Lattice gas on the strained kagome lattice, with a hard core, V₂, V₃, V₄, ε_A and ε_B

The infinite strained kagome lattice has sites (1,−1), (1,1) of type A and (2,0) of type B, repeated with periods (4,0) and (2,2), with metric R² = x² + 4y². Each site has an occupation n = 0 or 1, and H = Σ V nᵢnⱼ, counting each pair once, with couplings labelled by symmetry class. No two particles may form a pair of class 1. A particle also costs ε_A on type A and ε_B on type B.

class | R² | example | pairs per site
1 | 4 | (−1,1) to (1,1), A–A | 2/3
2 | 5 | (1,1) to (2,0), A–B | 4/3
3 | 13 | (1,1) to (−2,0), A–B | 4/3
4 | 16 | (1,−1) to (1,1), A–A, no site at its midpoint | 2/3

Bound the least energy per site E₀ at each density θ from 0 to close packing, for (V₂, V₃, V₄, ε_A, ε_B) = (3, 1, −1, 0, 0), (8, 3, 5, 5, 0) and (10, 5, 10, 0, 8).

With spatial averages θ = ⟨n⟩ and P = ⟨nᵢnⱼ⟩, the energy per site is E = (4/3)V₂P₂ + (4/3)V₃P₃ + (2/3)V₄P₄ + (2/3)ε_A θ_A + (1/3)ε_B θ_B. An inequality that holds in every state of a small cluster can be averaged over all the cluster's symmetry images. That makes it a linear constraint on these moments in any configuration, periodic or not. Below, a, b, c, … are the values on a cluster's sites, in order, and brackets give the classes of their pairs. Coexisting domains of two structures attain the chord between their points (θ, E). Kanamori's method proves a chord to be E₀ by writing E minus the chord as a sum of nonnegative terms. Overall θ = (2θ_A + θ_B)/3.

For (3, 1, −1, 0, 0), E = 4P₂ + (4/3)P₃ − (2/3)P₄. A search of periodic cells suggests these structures, with moments (θ_A, θ_B, P₂, P₃, P₄):
I: the empty lattice; (0, 0, 0, 0, 0); θ = 0, E = 0
II: particles only where x ≡ 1 mod 4 (6-site cell); (1/2, 0, 0, 0, 1/2); θ = 1/3, E = −1/3
III: vacancies only where x ≡ 1 mod 4 (6-site cell); (1/2, 1, 1/2, 1/2, 1/2); θ = 2/3, E = 7/3

On the pair a (1,−1), b (1,1) [types AA; in class 4], L₁ = ⟨b(1−a)⟩ = θ_A − P₄ ≥ 0.
Chord I–II is exact, as E + θ = (2/3)L₁ + (1/3)θ_B + 4P₂ + (4/3)P₃ ≥ 0.
On (−1,1), (1,1) [types AA; excluded], L₂ = ⟨(1−a)(1−b)⟩ = 1 − 2θ_A ≥ 0.
On the triangle a (2,0), b (−1,1), c (1,1) [types BAA; bc excluded; ac in class 2; ab in 3], the integer N = a+b+c has ⟨N⟩ = 2θ_A + θ_B and ⟨N²⟩ = 2θ_A + θ_B + 2P₂ + 2P₃, so (N−1)(N−2) ≥ 0 gives L₃ = 1 − 2θ_A − θ_B + P₂ + P₃ ≥ 0.
On (−1,1), (1,1), (0,2) [types AAB; ab excluded; ac, bc in 2], (a+b+c−1)(a+b+c−2) ≥ 0 gives L₄ = 1 − 2θ_A − θ_B + 2P₂ ≥ 0.
Chord II–III is exact, as E − (8θ − 3) = (2/3)L₁ + (1/3)L₂ + (4/3)L₃ + (4/3)L₄ ≥ 0.
Also 2/3 − θ = (1/3)L₂ + (1/3)(1 − θ_B), so III is close-packed.

So at chemical potential μ the ground state has θ = 1/3 for −1 < μ < 8. A linear program at fixed θ also bounds E₀, starting from the range that the one-site moments leave each term alone (Fréchet's inequalities). The table gives its bound at the θ of II and III as larger clusters are admitted, and the worst gap there, relative to |E| = 7/3 of III.

θ | 1/3 | 2/3 | gap
each term alone (Fréchet) | −1/3 | −2/3 | 129%
plus L on ≤ 2 sites | −1/3 | 7/3 | 0
plus L on ≤ 3 sites | −1/3 | 7/3 | 0

For (8, 3, 5, 5, 0), E = (10/3)θ_A + (32/3)P₂ + 4P₃ + (10/3)P₄. The candidates are:
I: θ = 0, E = 0
IV: vacancies on type A and particles on type B; (0, 1, 0, 0, 0); θ = 1/3, E = 0
V: vacancies only where x + y ≡ 0 mod 4 (3-site cell); (1/2, 1, 1/2, 1/2, 0); θ = 2/3, E = 9

Chord I–IV is exact, as E = (10/3)θ_A + (32/3)P₂ + 4P₃ + (10/3)P₄ ≥ 0.
Chord IV–V is exact, as E − (27θ − 9) = 4L₃ + (10/3)L₄ + (5/3)(1 − θ_B) + (10/3)P₄ ≥ 0.
So θ = 1/3 for 0 < μ < 27.

For (10, 5, 10, 0, 8), E = (8/3)θ_B + (40/3)P₂ + (20/3)P₃ + (20/3)P₄. The candidates are:
I: θ = 0, E = 0
VI: particles only where x − y ≡ 0 mod 4 (3-site cell); (1/2, 0, 0, 0, 0); θ = 1/3, E = 0
V: θ = 2/3, E = 38/3

Chord I–VI is exact, as E = (8/3)θ_B + (40/3)P₂ + (20/3)P₃ + (20/3)P₄ ≥ 0.
Chord VI–V is exact, as E − (38θ − 38/3) = (8/3)L₂ + (20/3)L₃ + (10/3)L₄ + (20/3)P₄ ≥ 0.
So θ = 1/3 for 0 < μ < 38.

The searches whose results were kept took 0.6 s.